Classical Heisenberg spins on the strained kagome lattice, with J₁, J₂, J₃ and J₄′

The infinite strained kagome lattice has sites (1,−1), (1,1) of type A and (2,0) of type B, repeated with periods (4,0) and (2,2), with metric R² = x² + 4y². Each site has a classical unit vector S in three dimensions, and H = Σ J Sᵢ·Sⱼ, counting each pair once, with couplings labelled by symmetry class.

class | R² | example | pairs per site
1 | 4 | (−1,1) to (1,1), A–A | 2/3
2 | 5 | (1,1) to (2,0), A–B | 4/3
3 | 13 | (1,1) to (−2,0), A–B | 4/3
4′ | 16 | (−3,1) to (1,1), A–A, a site at its midpoint | 2/3

Bound the ground-state energy per site, E₀, for (J₁, J₂, J₃, J₄′) = (−20, 20, −7, 12), (6, 1, 1, 2), (10, 3, 2, 2) and (3, −3, 2, 1).

Decimal bounds are rounded outwards (lower ones down, upper ones up). Gaps come from the printed bounds.

The Luttinger–Tisza method relaxes |S| = 1 on every site to ⟨|S|²⟩ = 1 on average. The energy is then a quadratic form in Fourier modes, so E₀ ≥ min λ(k), where λ is the lowest eigenvalue of Λ = ½ Σ J e^(ik·r), summed over the separations r from one sublattice to another. Here k·r = ux + vy, and the sublattices are those of (1,1), (1,−1) and (2,0). The nonzero upper entries are
Λ₁₁ = Λ₂₂ = J₄′ cos 4u
Λ₁₂ = J₁ cos 2u
Λ₁₃ = J₂ cos(u−v) + J₃ cos(3u+v)
Λ₂₃ = J₂ cos(u+v) + J₃ cos(3u−v)

Symmetric points of the zone, with some exact eigenvalues, are:
k₁ = (0°, 0°): J₄′ − J₁, and two more
k₂ = (45°, 45°): −J₄′, and two more
k₃ = (0°, 90°): 0, J₄′ − J₁, J₁ + J₄′

For (−20, 20, −7, 12), in terms of each class's mean C = ⟨Sᵢ·Sⱼ⟩, the energy per site is E = −(40/3)C₁ + (80/3)C₂ − (28/3)C₃ + 8C₄′ ≥ −172/3. A squared sum of the spins a, b, c, … of a cluster is never negative, and averaging it over the cluster's symmetry images constrains these means. Brackets give the classes of its pairs. Elaborate squares can do better than simple ones, but are listed only where they match the best bound from λ.
On the straight row a (−1,1), b (1,1), c (3,1) [ab, bc in class 1; ac in 4′], L₁ = ⟨|a − b + c|²⟩ = 3 − 4C₁ + 2C₄′ ≥ 0.
On the triangle a (−1,1), b (1,1), c (0,2) [ab in 1; ac, bc in 2], ⟨|a + b + 2c|²⟩ = 6 + 2C₁ + 8C₂, so L₂ = 3 + C₁ + 4C₂ ≥ 0.
On (2,0), (−1,1), (1,1) [bc in 1; ac in 2; ab in 3], L₃ = ⟨|a − b + c|²⟩ = 3 − 2C₁ + 2C₂ − 2C₃ ≥ 0.
On (2,0), (−1,1), (3,1) [ac in 2; ab in 3; bc in 4′], ⟨|a + b + 2c|²⟩ = 6 + 4C₂ + 2C₃ + 4C₄′, so L₄ = 3 + 2C₂ + C₃ + 2C₄′ ≥ 0. So E + 328/9 = (16/27)L₁ + (16/9)L₂ + (172/27)L₃ + (92/27)L₄ ≥ 0.
In floating point, λ = −22.8149, −33.6586, −8 at the symmetric points. The least found is −35.1434, at k = (37.6°, 0°). A grid of N steps along each reciprocal period misses at most B(2π/N)²/8, where B sums bounds on Λ's second derivatives in those phases. With B = 75/2, the grids N = 8, 64, 8192 (refined only where needed, in interval arithmetic) have the least λ = −34.5561, −35.1380, −35.1434, and so prove E₀ ≥ −37.5, −35.184, −35.1435. The eigenvector there would need |S|² = (0.963, 0.963, 1.074) on the sublattices.
Lyons and Kaplan fix ⟨|S|²⟩ on each type of site, so a shift of Λ’s diagonal that sums to zero costs unit spins nothing. Adding −99/100 on A and 99/50 on B lifts the least λ to −35.1070, at k = (37.5°, 0°). With B = 75/2, the grid N = 8192 has the least λ = −35.10697, and so proves E₀ ≥ −35.1070.
Coplanar spins at azimuth k·r + φ on the site at r (one φ for each sublattice), with k = (37.5°, 0°), φ = (0°, 0°, 180°), all at polar angle 90° (as whenever none is given), have C = (0.258819, −0.793353, 0.382683, −0.866025) and E ≤ −35.1069. So −35.1070 ≤ E₀ ≤ −35.1069. Relative to the size of the upper bound, the gaps were 63% (bonds), 3.8% (squares), 0.10% (Luttinger–Tisza) and 0.00028% (Lyons–Kaplan, all from the grid and rounding).

For (6, 1, 1, 2), E = 4C₁ + (4/3)C₂ + (4/3)C₃ + (4/3)C₄′ ≥ −8.
On the sites of L₁, ⟨|a + 2b + c|²⟩ = 6 + 8C₁ + 2C₄′, so L₅ = 3 + 4C₁ + C₄′ ≥ 0.
On a (2,0), b (−1,1), c (1,1), d (3,1) [bc, cd in 1; ac, ad in 2; ab in 3; bd in 4′], ⟨|a + b + c + d|²⟩ = 4 + 4C₁ + 4C₂ + 2C₃ + 2C₄′, so L₆ = 2 + 2C₁ + 2C₂ + C₃ + C₄′ ≥ 0.
On the sites of L₃, ⟨|a + 2b + c|²⟩ = 6 + 4C₁ + 2C₂ + 4C₃, so L₇ = 3 + 2C₁ + C₂ + 2C₃ ≥ 0.
On the sites of L₆, L₈ = ⟨|a + 2b + c + d|²⟩ = 7 + 6C₁ + 4C₂ + 4C₃ + 4C₄′ ≥ 0. So E + 58/15 = (8/15)L₅ + (4/15)L₆ + (4/15)L₇ + (2/15)L₈ ≥ 0.
Here λ = −4, −2, −4 at the symmetric points. The least found is −4.3799, at k = (21.4°, 90°). That is weaker than the bound so far. The eigenvector there would need |S|² in about the ratio 1 : 1 : 0.06 on the sublattices.
Adding 16/13 on A and −32/13 on B lifts the least λ to −3.5500, at k = (22.4°, 90°). With B = 11/2, the grid N = 8192 has the least λ = −3.5500, and so proves E₀ ≥ −3.5501.
Coplanar spins with k = (22.4°, 90°), φ = (0°, 180°, 0°) have C = (−0.70957, 0.38107, −0.92186, 0.00698) and E ≤ −3.5500. So −3.5501 ≤ E₀ ≤ −3.5500. The gaps were 125% (bonds), 8.9% (squares) and 0.0028% (Lyons–Kaplan, all from the grid and rounding).

For (10, 3, 2, 2), E = (20/3)C₁ + 4C₂ + (8/3)C₃ + (4/3)C₄′ ≥ −44/3.
On the sites of L₆, L₉ = ⟨|a + b + 2c + d|²⟩ = 7 + 8C₁ + 6C₂ + 2C₃ + 2C₄′ ≥ 0. So E + 121/18 = (2/9)L₅ + (1/9)L₆ + (7/9)L₇ + (1/2)L₉ ≥ 0.
Here λ = −8, −2.4142, −8 at the symmetric points. The least found is −8, at k₁ and k₃. That is weaker than the bound so far. The eigenvector at (0°, 75°) would need |S|² = (3/2, 3/2, 0) on the sublattices.
Adding 37/20 on A and −37/10 on B lifts the least λ to −6.1986, at k = (10.1°, 90°). With B = 9, the grid N = 8192 has the least λ = −6.19856, and so proves E₀ ≥ −6.1986, in 0.2 s.
Coplanar spins with k = (0°, 180°), φ = (0°, −151°, −75.5°) have C = (−0.8746, −0.2504, −0.2504, 1) and E ≤ −6.1666. Noncoplanar spins with k = (10.1°, 90°), φ = (0°, 180°, 0°) and polar angles (103.4°, 103.4°, 22.2°) have C = (−0.83438, −0.15011, −0.40001, 0.77435) and E ≤ −6.1972. So −6.1986 ≤ E₀ ≤ −6.1972. The gaps were 137% (bonds), 8.5% (squares) and 0.023% (Lyons–Kaplan).

For (3, −3, 2, 1), E = 2C₁ − 4C₂ + (8/3)C₃ + (2/3)C₄′ ≥ −28/3.
On the sites of L₄, ⟨|a + 2b + c|²⟩ = 6 + 2C₂ + 4C₃ + 4C₄′, so L₁₀ = 3 + C₂ + 2C₃ + 2C₄′ ≥ 0.
On the sites of L₂, L₁₁ = ⟨|a + b − c|²⟩ = 3 + 2C₁ − 4C₂ ≥ 0.
On the sites of L₆, L₁₂ = ⟨|2a + b − c − d|²⟩ = 7 − 8C₂ + 4C₃ − 2C₄′ ≥ 0. So E + 130/21 = (8/21)L₁₀ + L₁₁ + (1/21)L₁₂ + (12/7)(1 + C₃) ≥ 0.
Here λ = −2, −5.5249, −2 at the symmetric points. The least found is −6.1427, at k = (55.9°, 0°). With B = 25/4, the grids N = 8, 64, 8192 have the least λ = −6.0849, −6.1419, −6.1427, and so prove E₀ ≥ −6.57, −6.1495, −6.1428. The eigenvector there would need |S|² = (0.88, 0.88, 1.24) on the sublattices.
Adding −59/100 on A and 59/50 on B lifts the least λ to −6.0745, at k = (33.7°, 90°). With B = 25/4, the grid N = 8192 has the least λ = −6.0745, and so proves E₀ ≥ −6.0746.
Coplanar spins with k = (33.7°, 90°), φ = (0°, 180°, 0°) have C = (−0.384295, 0.554844, −0.981293, −0.704634) and E ≤ −6.0745. So −6.0746 ≤ E₀ ≤ −6.0745. The gaps were 54% (bonds), 1.9% (squares), 1.1% (Luttinger–Tisza) and 0.0016% (Lyons–Kaplan, all from the grid and rounding).